Nine impenetrable particles of unequal masses

Point particles of masses 4, 4, 3, 4, 4, 3, 4, 4 and 4 keep that order in a hard box of length 1. H = −Σ(1/mᵢ)∂ᵢ², and ψ vanishes at every contact, so this is a billiard in a 9-simplex. Bound its ground energy E, in units of π².

Bounds are rounded outwards (lower ones down, upper ones up). Percentages come from the printed bounds.

Equal masses m are free fermions with E = 285/m, and adding mass lowers E, so 285/4 ≤ E ≤ 95.

Let s₀, …, s₉ be the gaps. Their product φ is positive, and its local energy Hφ/φ, whose minimum is a lower bound (Barta), is 1/(2s₀s₁) + 1/(2s₁s₂) + 2/(3s₂s₃) + 1/(2s₃s₄) + 1/(2s₄s₅) + 2/(3s₅s₆) + 1/(2s₆s₇) + 1/(2s₇s₈) + 1/(2s₈s₉). Apply AM–GM with the weights (8, 5, 7, 6, 6, 7, 6, 6, 8)/59. The resulting monomial is least at s = (8, 13, 12, 13, 12, 13, 13, 12, 14, 8)/118, so π²E ≥ 8×59³/(8¹⁶·12³⁶·13⁵²·14¹⁴·20⁵·21¹⁴·24²⁴·32¹⁶)^(1/59), or E ≥ 46.83.

Dropping the kinetic energy of every (k + 1)-th particle turns it into a wall that may stand anywhere. A block between walls costs e/length², and by Hölder the blocks together cost at least (Σ∛e)³. Unequal blocks are triangles and tetrahedra, certified by finite elements. Their e and all cube roots are rounded down.

k | frozen particles | blocks' masses and e | cost
1 | 1, 3, 5, 7, 9 | (4) 1/4; (4) 1/4; (3) 1/3; (4) 1/4 | (0.629 + 0.629 + 0.693 + 0.629)³ ≥ 17.17
1 | 2, 4, 6, 8 | (4) 1/4; (3) 1/3; (4) 1/4; (4) 1/4; (4) 1/4 | (0.629 + 0.693 + 0.629 + 0.629 + 0.629)³ ≥ 33.04
2 | 1, 4, 7 | (4, 3) 1.450; (4, 3) 1.450; (4, 4) 5/4 | (1.131 + 1.131 + 1.077)³ ≥ 37.22
2 | 2, 5, 8 | (4) 1/4; (3, 4) 1.450; (3, 4) 1.450; (4) 1/4 | (0.629 + 1.131 + 1.131 + 0.629)³ ≥ 43.61
2 | 3, 6, 9 | (4, 4) 5/4; (4, 4) 5/4; (4, 4) 5/4 | (1.077 + 1.077 + 1.077)³ ≥ 33.72
3 | 1, 5, 9 | (4, 3, 4) 3.835; (3, 4, 4) 3.888 | (1.565 + 1.572)³ ≥ 30.87
3 | 2, 6 | (4) 1/4; (3, 4, 4) 3.888; (4, 4, 4) 7/2 | (0.629 + 1.572 + 1.518)³ ≥ 51.43
3 | 3, 7 | (4, 4) 5/4; (4, 4, 3) 3.888; (4, 4) 5/4 | (1.077 + 1.572 + 1.077)³ ≥ 51.72
3 | 4, 8 | (4, 4, 3) 3.888; (4, 3, 4) 3.835; (4) 1/4 | (1.572 + 1.565 + 0.629)³ ≥ 53.41

Each particle moves in k of its k + 1 rows, so E ≥ 17.17 + 33.04 ≥ 50.21, E ≥ (37.22 + 43.61 + 33.72)/2 ≥ 57.27 and E ≥ (30.87 + 51.43 + 51.72 + 53.41)/3 ≥ 62.47. From above, try Πsᵃ, with a power a for each gap.

gap | adjacent Σ1/m | a | Σ(1/m)/(2a − 1) | mean s
s₀ | 1/4 | 5/4 | 1/6 | 3.5/39 = 0.090
s₁ | 1/4 + 1/4 = 1/2 | 3/2 | 1/4 | 4/39 = 0.103
s₂ | 1/4 + 1/3 = 7/12 | 3/2 | 7/24 | 4/39 = 0.103
s₃ | 1/3 + 1/4 = 7/12 | 3/2 | 7/24 | 4/39 = 0.103
s₄ | 1/4 + 1/4 = 1/2 | 3/2 | 1/4 | 4/39 = 0.103
s₅ | 1/4 + 1/3 = 7/12 | 3/2 | 7/24 | 4/39 = 0.103
s₆ | 1/3 + 1/4 = 7/12 | 3/2 | 7/24 | 4/39 = 0.103
s₇ | 1/4 + 1/4 = 1/2 | 3/2 | 1/4 | 4/39 = 0.103
s₈ | 1/4 + 1/4 = 1/2 | 3/2 | 1/4 | 4/39 = 0.103
s₉ | 1/4 | 5/4 | 1/6 | 3.5/39 = 0.090

With Σ(2a + 1) = 39 and the fourth column's sum, Dirichlet's integral gives π²E ≤ 38×37×(5/2)/4. A polynomial factor improves on it:

degree | terms | E ≤ | excess over 71.25 | time
0 | 1 | 89.04 | 25% | 10 ms
1 | 10 | 88.11 | 24% | 10 ms
2 | 55 | 82.24 | 15% | 20 ms
3 | 220 | 80.62 | 13% | 0.1 s

So 71.25 ≤ E ≤ 80.62, where the lower bound is the equal-mass one, which no later step beats. The last trial state has the mean gaps (0.081, 0.102, 0.107, 0.108, 0.103, 0.108, 0.107, 0.102, 0.101, 0.081).